Magnetization steps of spins 3/2 on a polyhedron of 10 triangles and 3 quadrilaterals

All 10 sites have spin s = 3/2. H = Σ J Sᵢ·Sⱼ over 21 bonds:
J = 1 on the path 1–2–…–10, 1–5, 1–10, 2–4, 2–8, 2–9, 3–5, 4–7, 4–8, 5–7, 6–10, 7–10, 8–10
Bound the lowest energy E(S) of each total spin. With M the total Sᶻ, which M are provably the ground state's in H − hM?

Bounds on E(S) are rounded outwards (lower ones down, upper ones up), and the largest ε is rounded up. Gaps, steps and percentages come from the printed numbers.

The polarized state has E(15) = 21×2.25 = 47.25. A magnon Σ uᵢS⁻ᵢ lowers this by ε if εuᵢ = Σⱼ J sⱼ(uᵢ − uⱼ). Here Σⱼ J sⱼ is 4.5 on {1,3,6,9} and 7.5 on {2,4,5,7,8,10}, which leads to ε(ε − 6)(ε² − 15ε + 45)(ε³ − 21ε² + 135ε − 999/4)² = 0. The largest ε is the top root of ε² − 15ε + 45, just under 10.8542. With each spin split into 2s spins 1/2, magnons are bosons whose hard cores and SᶻSᶻ repulsion (J > 0) only raise the energy, so E(15 − k) ≥ 47.25 − 10.8542k, and ε is the saturation field.

For S = 6, split H − (16/3)M into solvable pieces, whose minima add up to a lower bound. S(A) sums the spins on the sites A, and a ⊗ b → c gives the sizes of two spins and of their sum. M′ is a piece's own M:
  (16/45) S₁·S(2,5,10) is least at 3/2 ⊗ 9/2 → 3: (16/45)×(−33/4) = −44/15
  (4/15) S₂·S(1,3) − (2/3)M′ is least at 3/2 ⊗ 3 → 3/2: (4/15)×(−6) − (2/3)×(3/2) = −13/5; likewise S₂·S(1,9), S₅·S(1,3), S₅·S(1,6), S₁₀·S(1,6) and S₁₀·S(1,9)
  (11/90) S₂·S(3,9) − (11/36)M′ is least at 3/2 ⊗ 3 → 3/2: (11/90)×(−6) − (11/36)×(3/2) = −143/120; likewise S₅·S(3,6) and S₁₀·S(6,9)
  (1/9) S₂·S(1,3,9) − (4/9)M′ is least at 3/2 ⊗ 9/2 → 3: (1/9)×(−33/4) − (4/9)×3 = −9/4; likewise S₅·S(1,3,6) and S₁₀·S(1,6,9)
  (1/4) S(2,3,4)² − (5/4)M′ is least at spin 3/2: (1/4)×(15/4) − (5/4)×(3/2) = −15/16; likewise S(2,8,9)², S(3,4,5)², S(5,6,7)², S(6,7,10)² and S(8,9,10)²
  (1/4) S(2,4,8)² − (3/4)M′ is least at spin 1/2: (1/4)×(3/4) − (3/4)×(1/2) = −3/16; likewise S(4,5,7)² and S(7,8,10)²
  (1/4) S(4,7,8)² − (4/3)M′ is least at spin 5/2: (1/4)×(35/4) − (4/3)×(5/2) = −55/48
Bonds in several pieces get their full J: 16/45 + 2×4/15 + 1/9 = 1 on 1–2; 1/2 + 4/15 + 11/90 + 1/9 = 1 on 2–3; 2×1/2 = 1 on 2–4, 3–4, 4–7 (and bonds equivalent by symmetry). The pieces' fields total 6×2/3 + 3×4/9 = 16/3 on 1; 2×5/4 + 3/4 + 2×2/3 + 4/9 + 11/36 = 16/3 on 2, 5, 10; 2×5/4 + 2×2/3 + 2×4/9 + 2×11/36 = 16/3 on 3, 6, 9; 4/3 + 2×5/4 + 2×3/4 = 16/3 on 4, 7, 8. Subtract the squares' s(s+1) terms, 225/8. The sum is −44/15 − 6×13/5 − 3×143/120 − 3×9/4 − 6×15/16 − 3×3/16 − 55/48 − 225/8 = −3859/60, so at M = S, E(S) ≥ −3859/60 + (16/3)S.

A moment bound minimizes ⟨H⟩ requiring only ⟨O†O⟩ ≥ 0 for spin polynomials O of a given degree (at degree 3, scalars and vectors on connected sites), and that S² acts as S(S+1) in the moments used. From degree 2 it also uses two facts about a sector's lowest state: ⟨[H, Sᵢ·Sⱼ×Sₖ]⟩ = 0, and ⟨[O, [H, O]]⟩ ≥ 0 for O = Σ c Sᵢ·Sⱼ. At S = 6 the sizes are 12 (<0.1 s), 216 (0.2 s) and 1811 (5 s) moments. Certified bounds on E(S), with the pieces retuned for each S:
S | multiplets | magnons ≥ | pieces ≥ | degree 1 ≥ | degree 2 ≥ | degree 3 ≥ | trial ≤
14 | 9 | 36.395 | 35.725 | 19.504 | 36.241 | 36.395 | 36.396
13 | 45 | 25.541 | 24.201 | 9.526 | 25.998 | 26.233 | 26.241
12 | 165 | 14.687 | 12.916 | 0.277 | 16.505 | 16.780 | 16.804
11 | 485 | 3.833 | 3.500 | −8.247 | 7.754 | 8.048 | 8.081
10 | 1197 | −7.021 | −5.422 | −16.050 | −0.260 | 0.034 | 0.072
9 | 2553 | −17.876 | −13.965 | −23.136 | −7.540 | −7.264 | −7.226
8 | 4785 | −28.730 | −21.215 | −29.507 | −14.087 | −13.846 | −13.812
7 | 7965 | −39.584 | −26.953 | −34.989 | −19.898 | −19.707 | −19.682
6 | 11,845 | −50.438 | −32.317 | −38.972 | −24.935 | −24.834 | −24.827
5 | 15,753 | −61.292 | −36.917 | −41.832 | −28.609 | −28.363 | −28.309
4 | 18,657 | −72.147 | −40.200 | −43.624 | −31.179 | −30.914 | −30.723
3 | 19,425 | −83.001 | −42.450 | −44.397 | −32.722 | −32.368 | −32.142
2 | 17,225 | −93.855 | −42.750 | −44.209 | −33.286 | −32.829 | −32.509
1 | 11,925 | −104.709 | −42.750 | −43.117 | −32.933 | −32.418 | −32.069
0 | 4269 | −115.563 | −42.750 | −40.404 | −31.780 | −31.279 | −30.980

Relative to the spectrum's width, about 47.25 + 32.509 = 79.759, the worst gaps to the trial energies are 106% for magnons (at S = 0), 15% for pieces (at S = 0), 21% for degree 1 (at S = 14), 1.1% for degree 2 (at S = 1) and 0.44% for degree 3 (at S = 1).

M = S is lowest wherever its trial energy − hS is below the lower bound − hS′ of every other spin S′. That proves these steps below saturation:
  M = 2 between h = 0 and −32.368 + 32.509 = 0.141
  M = 3 between h = −32.142 + 32.829 = 0.687 and −30.914 + 32.142 = 1.228
  M = 4 between h = −30.723 + 32.368 = 1.645 and −28.363 + 30.723 = 2.36
  M = 5 between h = −28.309 + 30.914 = 2.605 and −24.834 + 28.309 = 3.475
  M = 6 between h = −24.827 + 28.363 = 3.536 and −19.707 + 24.827 = 5.12
  M = 7 between h = −19.682 + 24.834 = 5.152 and −13.846 + 19.682 = 5.836
  M = 8 between h = −13.812 + 19.707 = 5.895 and −7.264 + 13.812 = 6.548
  M = 9 between h = −7.226 + 13.846 = 6.62 and 0.034 + 7.226 = 7.26
  M = 10 between h = 0.072 + 7.264 = 7.336 and 8.048 − 0.072 = 7.976
  M = 11 between h = 8.081 − 0.034 = 8.047 and 16.78 − 8.081 = 8.699
  M = 12 between h = 16.804 − 8.048 = 8.756 and 26.233 − 16.804 = 9.429
  M = 13 between h = 26.241 − 16.78 = 9.461 and 36.395 − 26.241 = 10.154
  M = 14 between h = 36.396 − 26.233 = 10.163 and 47.25 − 36.396 = 10.854
The widest of these, at 2/5 of the full M, spans 15% of the saturation field. With the upper and lower bounds swapped, the same test shows that S = 0 and 1 are never lowest at any h ≥ 0.